A moment hierarchy for spins 1 on a 19-site fragment of the face-centred cubic lattice

All 19 sites have spin s = 1. H = Σ J Sᵢ·Sⱼ over 42 bonds:
J = 1 on 1–2, 1–4, 1–5, 2–4, 2–5, 3–4, 3–8, 3–11, 4–5, 4–8, 4–10, 4–11, 5–6, 5–10, 5–12, 5–13, 6–12, 6–13, 7–8, 7–14, 7–15, 8–10, 8–11, 8–14, 8–15, 9–12, 9–16, 9–17, 10–12, 10–15, 10–16, 12–13, 12–16, 12–17, 14–15, 15–16, 15–18, 15–19, 16–17, 16–18, 16–19, 18–19
It has 1.2×10⁹ states and 768 site symmetries. Enclose its ground-state energy E₀.

Bounds are rounded outwards (lower ones down, upper ones up). Gaps and percentages come from the printed bounds.

Luttinger–Tisza. As a matrix, J + diag(μ) ⪰ 0 for μ = 1 on {1,2,3,6,7,9,11,13,14,17,18,19}, 3 on {4,5,8,12,15,16} and 6 on {10}. Then H + ½Σ μSᵢ² is a sum of squares, and E₀ ≥ −½Σ μ s(s+1) = −½(12×1×2 + 6×3×2 + 6×2) ≥ −36.000. With s² instead, unentangled states have ⟨H⟩ ≥ −18.000.

Or split H into solvable pieces and their symmetry images, and add up the minima. S(A) sums the spins on the sites A:
  S₁₀·S(4,5,8,12,15,16) ≥ −1×(6 + 1) = −7
  0.5 S(1,2,4,5)² ≥ 0 [6 images]
Subtract the squares' s(s+1) terms, 12×2 = 24. So E₀ ≥ −7 − 24 = −31. Luttinger–Tisza's optimum would make S₁₀·S(4,5,8,12,15,16) ≈ −12.0, below its minimum.

Singlets on 1–5, 3–11, 4–10, 6–13, 7–14, 8–15, 9–17, 12–16, 18–19 give E₀ ≤ −9×2 = −18.

Matrix-product states of spin 5 keeping 10, 30, 100 and 300 multiplets (12 s) certify E₀ ≤ −23.856, −24.006, −24.016 and −24.080. From below, minimize ⟨H⟩ over moments that obey ⟨O†O⟩ ≥ 0 for O in a growing span of operators, and two commutator conditions that any ground state meets. Quadratics are Sᵢ·Sⱼ, Sᵢ×Sⱼ and the symmetric traceless tensors SᵢᵃSⱼᵇ (also with i = j). Gaps are relative to the best trial energy, −24.080:
  the identity and the 19 spins, which is Luttinger–Tisza with the best μ (12 moments, <0.1 s): E₀ ≥ −36.000, gap 50%
  + quadratics on the 42 bonds (150 moments, 0.2 s): E₀ ≥ −25.922, gap 7.6%
  + quadratics on 111 pairs within distance 2 (357 moments, 0.8 s): E₀ ≥ −25.316, gap 5.1%
  + quadratics on all 171 pairs (402 moments, 1 s): E₀ ≥ −25.274, gap 5.0%
  + ⟨[H, Sᵢ·Sⱼ×Sₖ]⟩ = 0 (402 moments, 0.6 s): E₀ ≥ −25.232, gap 4.8%
  + ⟨[O†, [H, O]]⟩ ≥ 0 (402 moments, 3 s): E₀ ≥ −25.161, gap 4.5%
  + Sᵢ(Sⱼ·Sₖ) and Sᵢ·Sⱼ×Sₖ on connected sites (2299 moments, 15 s): E₀ ≥ −24.524, gap 1.8%
So −1.2908 ≤ E₀/19 ≤ −1.2673. Entanglement gains at least −18 + 24.08 = 6.08, and the enclosure's width, 0.444, is 7.3% of that.

The quadratics gain 10.726 in reaching −25.274. That bound falls to −26.415 (11% of the gain lost) without Sᵢ·Sⱼ, falls to −30.044 (44% of the gain lost) without Sᵢ×Sⱼ and falls to −25.309 (under 1% of the gain lost) without the tensors.

Uncertified mean ⟨Sᵢ·Sⱼ⟩ in the last relaxation (trial state in brackets), for 138 of the 171 pairs:
  distance 1: −0.090 (0.333) on 6 pairs like 1–2, −0.920 (−1.026) on 24 pairs like 1–4, 0.638 (0.728) on 6 pairs like 4–5, −0.957 (−0.970) on 6 pairs like 4–10
  distance 2: 0.445 (0.563) on 24 pairs like 1–3, −0.414 (−0.513) on 24 pairs like 1–8, 0.648 (0.734) on 12 pairs like 1–10
  distance 3: 0.379 (0.498) on 24 pairs like 1–7
  distance 4: 0.414 (0.496) on 12 pairs like 1–18
The pieces' gap of 29% arises as the trial state's unrounded correlations give S₁₀·S(4,5,8,12,15,16) ≈ −5.8 against −7 and 0.5 S(1,2,4,5)² ≈ 0.96 against 0.

With ⟨H⟩ at most the trial energy, quadratics and commutators certify that in any ground state ⟨Sᵢ·Sⱼ⟩, averaged over the 6 pairs like 4–5, is in [−0.399, 0.895], which leaves its sign open. Likewise 0.9 ≤ S(S+1) ≤ 58.1, so the total spin is between 1 and 7.